Bounds from concavity in the t–J–V model on a chain with triangles and three sites per cell at n = 2/3

Spin-½ electrons move on an infinite one-dimensional lattice with sites A, B and C in each cell, and the operators c are projected so that no site is doubly occupied. Each cell's bonds, with the far end's cell offset in brackets, are of three types:
  α: A–C, A–C(1)
  β: B–C
  γ: C–C(1)
Coordination numbers are 2 for A, 1 for B, and 5 for C.

  H = Σ_bonds [−t T_ij + V n_i n_j + J(S_i·S_j − (1/4) n_i n_j)],

with T_ij = Σ_σ (c†_iσ c_jσ + h.c.), n_i = n_i↑ + n_i↓ and S_i the spin at i. Here t = 1, V = 2 and J = 1. There are n = 2/3 electrons per site, or 2 per cell, and e is the ground-state energy per site. What do energy bounds at other values of J prove about w = ⟨∂H/∂J⟩ per site, in any ground state at J = 1?

Bounds on e and w are rounded outwards (lower ones down, upper ones up). Gaps come from the printed numbers.

Here w = (2/3)⟨S_i·S_j on α bonds⟩ − (1/6)⟨n_i n_j on α bonds⟩ + (1/3)⟨S_i·S_j on β bonds⟩ − (1/12)⟨n_i n_j on β bonds⟩ + (1/3)⟨S_i·S_j on γ bonds⟩ − (1/12)⟨n_i n_j on γ bonds⟩, averaged over equivalent terms. The ground state at J = 1 is a trial state at any other J, so e(J) ≤ e(1) + (J − 1)w. A lower bound at a larger J therefore limits w from below, and one at a smaller J from above.

Lower bounds come from Anderson's argument. In a symmetry-averaged state equivalent terms have equal means, so one cell of H − μ Σ n_i has the same mean as any cluster operator h with the same total coefficient for each type of term. That mean is at least the lowest level of h over all particle numbers. The coefficients are optimized on the sites A0 B0 C0 B1 C1, and then on A0 C0 A1 C1 A2 B2 C2 A3 C3 C4, there with T_ij and S_i·S_j allowed on further pairs, in 16 s a point. Sites are named by position, so B1 is site B of cell 1. Upper bounds are from matrix-product states of bond dimension up to 56. The gap between the two is given relative to the energy that the upper bound gains over uncorrelated sites, filled at random.

At J = 1, with sites numbered from 1 as listed, the coefficients on five sites, at μ = 3.07, round to
  h = −2(T_13 + T_15)/2 − (T_23 + T_45)/2 − T_35 + 2(S_1·S_3 + S_1·S_5)/2 + (S_2·S_3 + S_4·S_5)/2 + S_3·S_5 + 3.5(n_1 n_3 + n_1 n_5)/2 + 1.75(n_2 n_3 + n_4 n_5)/2 + 1.75 n_3 n_5 − 3.07 n_1 − 3.07(n_2 + n_4)/2 − 3.07(n_3 + n_5)/2.
With 0, 1, 2, … electrons the lowest levels are about 0.00, −4.28, −6.04, −7.383, −7.384, −3.48. The proved minimum gives e ≥ [−7.3837 + 3.07 × 2]/3 ≥ −0.4146.

At J = 2, the coefficients on five sites, at μ = 1.74, round to
  h = −2(T_13 + T_15)/2 − (T_23 + T_45)/2 − T_35 + 4(S_1·S_3 + S_1·S_5)/2 + 2(S_2·S_3 + S_4·S_5)/2 + 2 S_3·S_5 + 3(n_1 n_3 + n_1 n_5)/2 + 1.5(n_2 n_3 + n_4 n_5)/2 + 1.5 n_3 n_5 − 1.74 n_1 − 1.74(n_2 + n_4)/2 − 1.74(n_3 + n_5)/2.
The levels are about 0.00, −3.28, −4.76, −5.361, −5.361, −1.75. The proved minimum gives e ≥ [−5.3609 + 1.74 × 2]/3 ≥ −0.6270.

The table's other lower bounds, including all those on 10 sites, come from separate certificates that are not shown. Unless stated otherwise, what follows uses the better lower bound in each row.
J | lower bound, 5 sites | lower bound, 10 sites | upper bound | uncorrelated sites | gap
0 | −0.2877 | −0.2414 | – | – | –
0.25 | −0.3131 | −0.2542 | – | – | –
0.5 | −0.3425 | −0.2685 | −0.2645 | 1.1111 | 0.29%
0.75 | −0.3762 | −0.2847 | – | – | –
1 | −0.4146 | −0.3031 | −0.2964 | 1.0370 | 0.50%
1.5 | −0.5081 | −0.3482 | – | – | –
2 | −0.6270 | −0.4083 | −0.3915 | 0.8889 | 1.3%
3 | −0.9353 | −0.5984 | – | – | –
4 | −1.2968 | −0.8820 | – | – | –

The chords from J = 1 are:
  to 0: w ≤ (−0.2964 + 0.2414) ≤ −0.055
  to 0.25: w ≤ (−0.2964 + 0.2542)/0.75 ≤ −0.056
  to 0.5: w ≤ (−0.2964 + 0.2685)/0.5 ≤ −0.055
  to 0.75: w ≤ (−0.2964 + 0.2847)/0.25 ≤ −0.046
  to 1.5: w ≥ (−0.3482 + 0.2964)/0.5 ≥ −0.104
  to 2: w ≥ (−0.4083 + 0.2964) ≥ −0.112
  to 3: w ≥ (−0.5984 + 0.2964)/2 ≥ −0.151
  to 4: w ≥ (−0.8820 + 0.2964)/3 ≥ −0.196
So −0.104 ≤ w ≤ −0.056, from J = 1.5 and 0.25. The trial state has −0.072 (uncertified). With five sites the range is −0.320 to −0.008. The short chord to 0.75 is not the best, and over so small a step the gap 0.0067 amounts to 0.027 in w.

At J = 0.5 the best chords go to 1 and 0: w ≥ (−0.3031 + 0.2645)/0.5 ≥ −0.078 and w ≤ (−0.2645 + 0.2414)/0.5 ≤ −0.046, against −0.056 in the trial state.
At J = 2 the best chords go to 3 and 1: w ≥ (−0.5984 + 0.3915) ≥ −0.207 and w ≤ (−0.3915 + 0.3031) ≤ −0.088, against −0.125 in the trial state.
Thus w falls by at least 0.01 from J = 0.5 to 2. Concavity also fills in the table: e(1.25) is at least the average of −0.3031 and −0.3482, so at least −0.3257, and at most −0.2964 + 0.25 × (−0.056) ≤ −0.3104.